A characteristic polynomial for hard-core bosons on a triangular prism

The bonds ⟨ij⟩ are 1–2, 1–3, 1–4, 2–3, 2–5, 3–6, 4–5, 4–6, 5–6. N bosons, at most one to a site, have H = Σ [V nᵢnⱼ − t(bᵢ†bⱼ + bⱼ†bᵢ)]. Enclose the lowest eigenvalue E₀ for
  (a) N = 4; t = 2; V = 1 on 1–4, 2–5, 3–6 and −1 elsewhere
  (b) N = 4; t = 3; V = 4
  (c) N = 4; t = 1; V = −2 on 1–4, 2–5, 3–6 and 3 elsewhere
  (d) N = 4; t = 1; V = −4

Bounds are rounded outwards (lower ones down, upper ones up). Percentages come from the rounded numbers as printed.

(a) No off-diagonal element is positive, so by Perron–Frobenius some ground state is nonnegative and has every symmetry. Up to the site permutations (1 5 3 4 2 6) and (1 2)(4 5), the amplitudes (with their weights) are ψ₁ on 111100 (6), ψ₂ on 110110 (3), ψ₃ on 110101 (6). The weight w counts the configurations that share an amplitude. H is symmetric for the squared norm Σ wψ², and ⟨H⟩ = Σ wψ(Hψ)/Σ wψ². On the amplitudes, H acts as
  (Hψ)₁ = −6ψ₁ − 4ψ₃
  (Hψ)₂ = −8ψ₃
  (Hψ)₃ = −4ψ₁ − 4ψ₂ − 5ψ₃
The sums of the principal minors, size by size, are −6 − 5 = −11; 14 − 32 = −18; 192. So q(x) = det(x − H) = x³ + 11x² − 18x − 192.

Expand about a whole number just below the spectrum: q(−12 + u) = u³ − 25u² + 150u − 120. The roots u are real because H is Hermitian, and positive because the signs alternate. With cₖ the coefficient of uᵏ, Σ 1/u = −c₁/c₀ and Σ 1/u² = (c₁² − 2c₀c₂)/c₀², and each sum exceeds the term of the lowest root. Σ 1/u = 5/4 gives E₀ ≥ −11.2000 (Newton's step), and Σ 1/u² = (150² − 2·120·25)/120² gives E₀ ≥ −12 + 120/√16500 ≥ −11.0659. The quotient of the sums is a weighted mean of the roots, so E₀ ≤ −12 + 150·120/16500 ≤ −10.9090. The trial state ψ = (3, 3, 4) has Hψ = (−34, −32, −44) and ⟨H⟩ = (−612 − 288 − 1056)/(54 + 27 + 96) = −652/59 ≤ −11.0508.

Hence −11.0659 ≤ E₀ ≤ −11.0508, a gap of 0.17% of the trial energy's depth below the best unsymmetrized configuration (at −2). Numerically (uncertified) E₀ ≈ −11.0575, so the lower bound has 56% of the slack.

(b) Now
  (Hψ)₁ = 10ψ₁ − 6ψ₃
  (Hψ)₂ = 16ψ₂ − 12ψ₃
  (Hψ)₃ = −6ψ₁ − 6ψ₂ + 6ψ₃
The minors add to 10 + 16 + 6 = 32; 160 + 24 + 24 = 208; −336. So q(x) = x³ − 32x² + 208x + 336.

Now q(−2 + u) = u³ − 38u² + 348u − 216. Σ 1/u = 29/18 gives E₀ ≥ −1.3794, and Σ 1/u² = (348² − 2·216·38)/216² gives E₀ ≥ −2 + 216/√104688 ≥ −1.3325. Their quotient gives E₀ ≤ −2 + 348·216/104688 ≤ −1.2819. The trial state ψ = (3, 4, 6) has Hψ = (−6, −8, −6) and ⟨H⟩ = (−108 − 96 − 216)/(54 + 48 + 216) = −70/53 ≤ −1.3207.

Hence −1.3325 ≤ E₀ ≤ −1.3207, a gap of 0.089% of the trial energy's depth below the best unsymmetrized configuration (at 12). Numerically E₀ ≈ −1.3313, so the upper bound has 90% of the slack.

(c) Now
  (Hψ)₁ = 5ψ₁ − 2ψ₃
  (Hψ)₂ = 2ψ₂ − 4ψ₃
  (Hψ)₃ = −2ψ₁ − 2ψ₂ + 2ψ₃
The minors add to 5 + 2 + 2 = 9; 10 + 6 − 4 = 12; −28. So q(x) = x³ − 9x² + 12x + 28.

Now q(−2 + u) = u³ − 15u² + 60u − 40. Σ 1/u = 3/2 gives E₀ ≥ −1.3334, and Σ 1/u² = (60² − 2·40·15)/40² gives E₀ ≥ −2 + 40/√2400 ≥ −1.1836. Their quotient gives E₀ ≤ −2 + 60·40/2400 ≤ −1.0000. The trial state ψ = (1, 4, 3) has Hψ = (−1, −4, −4) and ⟨H⟩ = (−6 − 48 − 72)/(6 + 48 + 54) = −7/6 ≤ −1.1666.

Hence −1.1836 ≤ E₀ ≤ −1.1666, a gap of 0.54% of the trial energy's depth below the best unsymmetrized configuration (at 2). Numerically E₀ ≈ −1.1710, so the lower bound has 74% of the slack.

(d) Now
  (Hψ)₁ = −18ψ₁ − 2ψ₃
  (Hψ)₂ = −16ψ₂ − 4ψ₃
  (Hψ)₃ = −2ψ₁ − 2ψ₂ − 14ψ₃
The minors add to −18 − 16 − 14 = −48; 288 + 248 + 216 = 752; −3824. So q(x) = x³ + 48x² + 752x + 3824.

Now q(−20 + u) = u³ − 12u² + 32u − 16. Σ 1/u = 2 gives E₀ ≥ −19.5000, and Σ 1/u² = (32² − 2·16·12)/16² gives E₀ ≥ −20 + 16/√640 ≥ −19.3676. Their quotient gives E₀ ≤ −20 + 32·16/640 ≤ −19.2000. The trial state ψ = (6, 5, 4) has Hψ = (−116, −96, −78) and ⟨H⟩ = (−4176 − 1440 − 1872)/(216 + 75 + 96) = −832/43 ≤ −19.3488.

Hence −19.3676 ≤ E₀ ≤ −19.3488, a gap of 0.56% of the trial energy's depth below the best unsymmetrized configuration (at −16). Numerically E₀ ≈ −19.3503, so the lower bound has 92% of the slack.